A wire network of nine cells at flux 3/8 per square

1 1 2 ·
3 1 4 5
6 7 8 9

Equal digits mark the unit squares of one cell, and thin wires follow the cells' outlines. With f = 3/8 flux quanta per square, bound the lowest eigenvalue λ of (−i d/ds − a)², where a is the vector potential along a wire and junctions are Kirchhoff. In a superconductor, λ sets the Little–Parks shift of Tc.

Bounds are rounded outwards (lower ones down, upper ones up). Percentages come from the printed bounds.

From the picture's lower left corner, the junctions are at A(2, 3), B(0, 2), C(2, 2), D(3, 2), E(0, 1), F(1, 1), G(2, 1), H(3, 1), I(4, 1), J(1, 0), K(2, 0), L(3, 0). A ring of length P whose flux is δ from an integer costs at least (2πδ/P)². Share out each wire's kinetic energy among rings:

cells enclosed | wires | P | flux | level | share | share×level ≥
2 | AC AD CD | 4 | 3/8 | 9π²/256 | 1/3 | 0.115
3 | BE BF EF | 4 | 3/8 | 9π²/256 | 1/3 | 0.115
5 | DH DI HI | 4 | 3/8 | 9π²/256 | 1/3 | 0.115
6 | EF EJ FJ | 4 | 3/8 | 9π²/256 | 1/3 | 0.115
7 | FG FJ GK JK | 4 | 3/8 | 9π²/256 | 1/3 | 0.115
8 | GH GK HL KL | 4 | 3/8 | 9π²/256 | 1/3 | 0.115
9 | HI HL IL | 4 | 3/8 | 9π²/256 | 1/3 | 0.115
1, 2 | AB AD BF CD CG FG | 10 | 3/2 | π²/100 | 1/3 | 0.032
1, 3 | AB AC BE CG EF FG | 8 | 3/2 | π²/64 | 1/3 | 0.051
1, 7 | AB AC BF CG FJ GK JK | 10 | 3/2 | π²/100 | 1/3 | 0.032

No wire's shares may exceed 1 in all, and each wire collects share×level from every ring through it. The phase θ is for later.

wire | cells beside it | ℓ | θ = 2πf∫x dy | share used | cost per probability
AB | 1 | 3 | 0 | 1 | 0.032 + 0.051 + 0.032 = 0.115
AC | 1, 2 | 1 | −3π/2 | 1 | 0.115 + 0.051 + 0.032 = 0.198
AD | 2 | 2 | −9π/4 | 2/3 | 0.115 + 0.032 = 0.147
BE | 3 | 1 | 0 | 2/3 | 0.115 + 0.051 = 0.166
BF | 1, 3 | 2 | −3π/4 | 1 | 0.115 + 0.032 + 0.032 = 0.179
CD | 2, 4 | 1 | 0 | 2/3 | 0.115 + 0.032 = 0.147
CG | 1, 4 | 1 | −3π/2 | 1 | 0.032 + 0.051 + 0.032 = 0.115
DH | 4, 5 | 1 | −9π/4 | 1/3 | 0.115
DI | 5 | 2 | −3π | 1/3 | 0.115
EF | 3, 6 | 1 | 0 | 1 | 0.115 + 0.115 + 0.051 = 0.281
EJ | 6 | 2 | 0 | 1/3 | 0.115
FG | 1, 7 | 1 | 0 | 1 | 0.115 + 0.032 + 0.051 = 0.198
FJ | 6, 7 | 1 | −3π/4 | 1 | 0.115 + 0.115 + 0.032 = 0.262
GH | 4, 8 | 1 | 0 | 1/3 | 0.115
GK | 7, 8 | 1 | −3π/2 | 1 | 0.115 + 0.115 + 0.032 = 0.262
HI | 5, 9 | 1 | 0 | 2/3 | 0.115 + 0.115 = 0.230
HL | 8, 9 | 1 | −9π/4 | 2/3 | 0.115 + 0.115 = 0.230
IL | 9 | 2 | −3π | 1/3 | 0.115
JK | 7 | 1 | 0 | 2/3 | 0.115 + 0.032 = 0.147
KL | 8 | 1 | 0 | 1/3 | 0.115

The cheapest wire bounds the whole, so λ ≥ 0.115, set by AB, CG, DH, DI, EJ, GH, IL and KL. From above, London's trial state has constant modulus. If its phase winds (1, 0, 0, 1, 0, 1, 0, 0, 1) times around the cells, its loop currents 2πj obey Kirchhoff's equations, with lengths as resistances and winding − flux as the source:

8j₁ − j₂ − 2j₃ − j₄ − j₇ = 1 − 9/8
−j₁ + 4j₂ − j₄ = −3/8
−2j₁ + 4j₃ − j₆ = −3/8
−j₁ − j₂ + 4j₄ − j₅ − j₈ = 1 − 3/8
−j₄ + 4j₅ − j₉ = −3/8
−j₃ + 4j₆ − j₇ = 1 − 3/8
−j₁ − j₆ + 4j₇ − j₈ = −3/8
−j₄ − j₇ + 4j₈ − j₉ = −3/8
−j₅ − j₈ + 4j₉ = 1 − 3/8

Thus j ≈ (−0.0470, −0.0802, −0.0895, 0.1010, −0.0353, 0.1108, −0.0924, −0.0584, 0.1328), and Σj×(right side) ≈ 0.3547. Times 4π², over the total length 27, this gives λ ≤ 0.5187. The windings (1, 0, 0, 1, 0, 0, 1, 0, 0) give the next-lowest value, 0.5328.

Solving on each wire gives an exact count. The levels below k² number Σ⌊kℓ/π⌋ plus the negative pivots of the Hermitian matrix with diagonal Σ cot kℓ and off-diagonals −Σexp(iθ)/sin kℓ.

Here every kℓ is below π, so only the pivots count.

k | pivots, A to L | count
0.5383 | 2.17, 1.71, 2.80, 2.99, 1.09, 2.81, 3.08, 4.42, 1.41, 1.70, 1.02, 0.071 | 0
0.5384 | 2.17, 1.71, 2.79, 2.99, 1.08, 2.80, 3.07, 4.41, 1.40, 1.68, 0.955, −0.102 | 1

The count gives 0.28976 ≤ λ ≤ 0.28988. The rings reach 40% of that upper bound, and London's exceeds it by 79%.

The three methods at this and other fields:

flux f | rings' bound, best shares | λ | London's bound | windings
1/20 | 0.0188 | 0.0330 to 0.0331 | 0.0340 | (0, 0, 0, 0, 0, 0, 0, 0, 0)
1/10 | 0.0580 | 0.102 to 0.103 | 0.118 | (1, 0, 0, 0, 0, 0, 0, 0, 0)
1/5 | 0.0747 | 0.182 to 0.183 | 0.253 | (1, 0, 0, 0, 0, 0, 0, 0, 0)
3/10 | 0.0986 | 0.255 to 0.256 | 0.452 | (1, 0, 0, 1, 0, 0, 0, 0, 0)
3/8 | 0.123 | 0.28976 to 0.28988 | 0.519 | (1, 0, 0, 1, 0, 1, 0, 0, 1)
2/5 | 0.0858 | 0.299 to 0.300 | 0.539 | (1, 0, 0, 1, 0, 1, 0, 0, 1)
1/2 | 0.137 | 0.302 to 0.303 | 0.515 | (2, 1, 0, 0, 1, 1, 0, 1, 0)